Can H₆⁵⁺ as a square bipyramid hold together at any size?

Nuclei 1–4 (charge 1) are at height z = 0, 0.7a from the z axis, at azimuths 0°, 90°, 180° and 270°; nucleus 5 (charge 1) is at (0,0,0.6a); nucleus 6 (charge 1) is at (0,0,−0.6a). They are held fixed. An electron in ℝ³, at distances r₁, …, r₆ from them, has H = −½Δ − 1/r₁ − … − 1/r₆ in atomic units. Does its ground energy E(a), plus the nuclear repulsion, ever fall below hydrogen's −0.5? If the charges are multiplied by t, below which t* does some size fall under the scaled atom's −0.5t²?

Bounds are rounded outwards (lower ones down, upper ones up), with coefficients of −1/a² rounded up and sizes after "up to" rounded down. The gap comes from the printed bounds.

The point group D₄h makes the sites within {1–4} and {5,6} equivalent. The repulsion is u/a with u = 8/0.922 + 4/0.990 + 1/1.2 + 2/1.4, which with exact distances is between 14.9 and 15.0. So H₆⁵⁺ can be bound only where B = a(−0.5 − E) exceeds u.

Large a. For any vector field F, ‖∇ψ + Fψ‖² ≥ 0 shows that E is above the least value of W = potential + ½div F − ½F². Take F radial, of size Z(1 − r²/(0.46a)²), within 0.46a of each nucleus Z, and zero elsewhere. There the other charges Z′, at distances xa, attract by at most Φ/a + Gr/a², with Φ = Σ Z′/x and G = Σ Z′/(x(x − 0.46)). So W ≥ −Z²/2 − Φ/a − Gr/a² + (Z²r²/2 − 2Zr)/(0.46a)². Minimizing over r leaves −Z²/2 − Φ/a − (2 + 0.2116G/Z)²/(0.4232a²). Outside, W is harmonic, and it jumps up on leaving a sphere, so it is no lower. With exact distances and Φ and G rounded up, E is above the least of these:
site 1: Φ = 2/0.922 + 2/0.990 + 1/1.4 ≈ 4.91 and G = 2/(0.922×0.462) + 2/(0.990×0.530) + 1/(1.4×0.94) ≈ 9.27, giving −0.5 − 4.91/a − 37.1/a²;
site 5: Φ = 4/0.922 + 1/1.2 ≈ 5.18 and G = 4/(0.922×0.462) + 1/(1.2×0.74) ≈ 10.52, giving −0.5 − 5.18/a − 42.3/a².

Small a. E rises with a (Lieb–Simon) from the united atom's −18, so B ≤ u up to a = 14.9/17.5 ≥ 0.85. Birman–Schwinger floors carry that on. They keep 2 shells of Sturmians a site, and overstate the attraction by giving all later shells the next one's strength, 1/3:
E(0.85) ≥ −6.75 covers a ≤ 14.9/6.25, so up to 2.3.
E(2.3) ≥ −3.78 covers a ≤ 14.9/3.28, so up to 4.5.
From 4.5 on, the large-a formula gives B ≤ 14.6 ≤ 14.9. So no size of this H₆⁵⁺ is bound. With 1 shell the steps only get to 2.6. It takes 2 steps with 2 shells (20 ms) and 2 steps with 3 shells (20 ms).

Charges times t, at size a/t, have t² times the energy and t³ times the repulsion, so t* = sup B/u. (Below it the cluster beats one atom and bare nuclei, though it may still break up in other ways.) The floors below use 18 shells, or where starred Neumann bracketing with a sphere around each nucleus. Between rows E rises, and a²E lies above its chord, being a minimum of functions linear in a. That gives a ceiling on B throughout the stretch from the row before. The last column, from Gaussians, is uncertified.
a | E ≥ | B ≤ | B ≤, throughout | B ≈
0.5 | −9.197 | 4.35 | 4.60 | 4.35
1 | −5.968 | 5.47 | 5.47 | 5.47
1.5 | −4.445 | 5.92 | 5.92 | 5.92
2 | −3.555 | 6.11 | 6.11 | 6.11
2.5 | −2.970 | 6.18 | 6.18 | 6.17
3 | −2.556 | 6.17 | 6.19 | 6.16
4 | −2.009 | 6.04 | 6.17 | 6.03
5 | −1.667 | 5.84 | 6.04 | 5.83
6 | −1.438 | 5.63 | 5.84 | 5.61
8 | −1.171 | 5.37 | 5.63 | 5.30
10 | −1.037 | 5.37 | 5.43 | 5.21
12 | −0.9557 | 5.47 | 5.48 | 5.19
15 | −0.8829 | 5.75 | 5.75 | 5.18
20 | −0.8249 | 6.50 | 6.50 | 5.18
25 | −0.7687* | 6.72 | 6.78 | 5.17
30 | −0.7158* | 6.48 | 6.74 | 5.17
Beyond 30, the large-a formula gives B ≤ 6.59. At a = 2.5 a Sturmian trial function has E ≤ −2.968, so B reaches 6.17. The ceiling 6.78 comes from 20 ≤ a ≤ 25, where B is really about 5.17, so most of the slack there is in the floors. So 6.17/15 ≤ t* ≤ 6.78/14.9, or t* is in [0.411, 0.456], a gap of 11% of the lower end.